Temple's bound for H₆⁵⁺ as a piece of the triangular lattice

Nuclei 1–6, each of charge 1, are fixed in the xy plane at (0,1), (1,2), (2,1), (3,0), (5,0) and (6,1), with x in units of 1 and y in units of √3. An electron in ℝ³, at distances r₁, …, r₆ from them, has H = −½Δ − 1/r₁ − … − 1/r₆ in atomic units. We enclose its ground energy E from a trial function's mean ⟨H⟩ and variance σ².

Bounds are rounded outwards (lower ones down, upper ones up), and gaps come from the printed numbers. Each basis's ⟨H⟩ and Eckart's numerator are rounded up, and ρ and Eckart's denominator down.

The point group is Cs, and no two sites are equivalent. The distances, which the sums use unrounded, are
site | to 1 | to 2 | to 3 | to 4 | to 5 | to 6 | others' charge/distance, summed | ⟨H⟩ in its 1s orbital
1 | 0 | 2 | 2 | 3.46 | 5.29 | 6 | 1.64 | −2.09
2 | 2 | 0 | 2 | 4 | 5.29 | 5.29 | 1.63 | −2.07
3 | 2 | 2 | 0 | 2 | 3.46 | 4 | 2.04 | −2.45
4 | 3.46 | 4 | 2 | 0 | 2 | 3.46 | 1.83 | −2.27
5 | 5.29 | 5.29 | 3.46 | 2 | 0 | 2 | 1.67 | −2.11
6 | 6 | 5.29 | 4 | 3.46 | 2 | 0 | 1.39 | −1.87

The ground state has no node, so the group leaves it unchanged, and all trial functions below are invariant too. If ρ is at most the next level of that symmetry, then ⟨(H−E)(H−ρ)⟩ ≥ 0, so E ≥ ⟨H⟩ − σ²/(ρ − ⟨H⟩) once ⟨H⟩ < ρ. Birman–Schwinger with N Sturmian shells on each of the 6 sites and a bounded tail certifies these floors under the first three such levels:
N | lowest | second | third | time
2 | −3.72 | −3.66 | −3.59 | 20 ms
4 | −2.75 | −2.55 | −2.34 | 30 ms
6 | −2.62 | −2.36 | −2.10 | 0.1 s
8 | −2.60 | −2.33 | −2.05 | 0.5 s
10 | −2.592 | −2.320 | −2.033 | 1.9 s
So take ρ = −2.32.

As a first trial function u, add up
4e^(−1.2r₁²);
4e^(−1.2r₂²);
4e^(−0.15r₃²) + 10e^(−1.2r₃²);
5e^(−1.2r₄²);
2e^(−1.2r₅²);
e^(−1.2r₆²).
With T = −½Δ and V = T − H, normalized u has ⟨T⟩ = 0.506, ⟨V⟩ = 3.003, ‖Tu‖² = 0.968, 2⟨Tu,Vu⟩ = 4.405 and ⟨V²⟩ = 10.213. So ⟨H⟩ is in [−2.497, −2.496] and σ² = ‖Hu‖² − ⟨H⟩² ≈ 0.968 − 4.405 + 10.213 − 6.233, from unrounded integrals, is at most 0.544, which gives E ≥ −2.497 − 0.544/0.176 ≥ −5.59.

Now give each site Gaussians with exponents 0.03×2.5ʲ, j = 0–31 for s, 1–10 for p, 1–6 for d and 2–4 for f, and keep their combinations of that symmetry; the interval integrals take 14 s. Temple uses the Ritz vector, and Lehmann's bound is Temple's maximized over the basis, which grows in j or in angular momentum, whichever gives the smaller σ². The split is the percentage of σ² within 0.1 of a site, from 0.1 to 1, and beyond 1 (uncertified).
basis | size | ⟨H⟩ | σ² ≤ | split | Temple | Lehmann | its gap/(−E)
s, j≤3 | 24 | −2.520 | 0.480 | 35/53/12 | −4.92 | −4.79 | 88%
s, j≤6 | 42 | −2.571 | 0.287 | 77/18/5 | −3.72 | −3.59 | 39%
s, j≤10 | 66 | −2.573 | 0.0796 | 62/21/17 | −2.89 | −2.88 | 12%
s, j≤15 | 96 | −2.573 | 0.0353 | 15/46/39 | −2.72 | −2.71 | 5.3%
sp, j≤15 | 216 | −2.5842 | 0.0103 | 52/27/21 | −2.624 | −2.619 | 1.3%
spd, j≤15 | 324 | −2.5851 | 0.00533 | 97/2/1 | −2.606 | −2.605 | 0.77%
spd, j≤20 | 354 | −2.58518 | 0.000691 | 77/12/11 | −2.5878 | −2.5876 | 0.094%
spd, j≤25 | 384 | −2.585184 | 0.000239 | 33/36/31 | −2.58609 | −2.58585 | 0.026%
spdf, j≤25 | 456 | −2.585197 | 0.000101 | 62/21/17 | −2.58558 | −2.58550 | 0.012%
spdf, j≤31 | 492 | −2.585197 | 5.15×10⁻⁵ | 26/42/32 | −2.58540 | −2.58532 | 0.0048%
In the last row Temple's bound is 5.15×10⁻⁵/0.265 ≈ 0.00019 under ⟨H⟩, and beats the Sturmian floor −2.592.

Raising the top exponent from 27940 to 2.7×10⁶ divides σ² by 7.7 and lifts Temple's bound by 0.018, while the unrounded ⟨H⟩ moves by 7×10⁻⁹. A missing cusp costs variance in proportion to (charge × ψ)² at the site. The best ψ has |ψ| = 0.22 at {1}, |ψ| = 0.21 at {2}, |ψ| = 0.53 at {3}, |ψ| = 0.29 at {4}, |ψ| = 0.11 at {5} and |ψ| = 0.036 at {6}, which, counting every site, predicts shares of 10%, 9%, 60%, 18%, 3% and <1%; within 0.1 of the sites, the row spd, j≤15 has 11%, 9%, 60%, 17%, 3% and <1%.

Leaving out some of the 492 functions moves the two unrounded bounds as follows:
left out | ⟨H⟩ rises by | Lehmann falls by
j>10 | 6.3×10⁻⁶ | 0.18
exponents up to 0.075 | 6.2×10⁻⁷ | 5.8×10⁻⁶
p | 0.00050 | 0.015
d | 0.00051 | 0.0098
f | 1.3×10⁻⁵ | 0.00035
those on {1} | 0.0050 | 0.0084
those on {2} | 0.0041 | 0.0072
those on {3} | 0.030 | 0.20
those on {4} | 0.0076 | 0.0092
those on {5} | 0.0013 | 0.0010
those on {6} | 0.00015 | 0.00048

The second level's floor from N = 2, −3.66, is under E itself and can't serve as ρ. With ρ = −2.55 from N = 4, Temple's last gap would be 0.0015 in place of 0.00019. Lehmann's method with two levels under ρ = −2.04 gives E ≥ −2.58526. Its floor for the second level of this symmetry, with the second Ritz value, puts that level in [−2.310536, −2.310448], which is [0.27466, 0.27482] above E. By Eckart's inequality, at most (⟨H⟩ − E)/(ρ − E) ≤ 6.3×10⁻⁵/0.265 ≤ 0.00024 of the last Ritz vector's squared norm lies outside the true state. Altogether −2.58526 ≤ E ≤ −2.585197.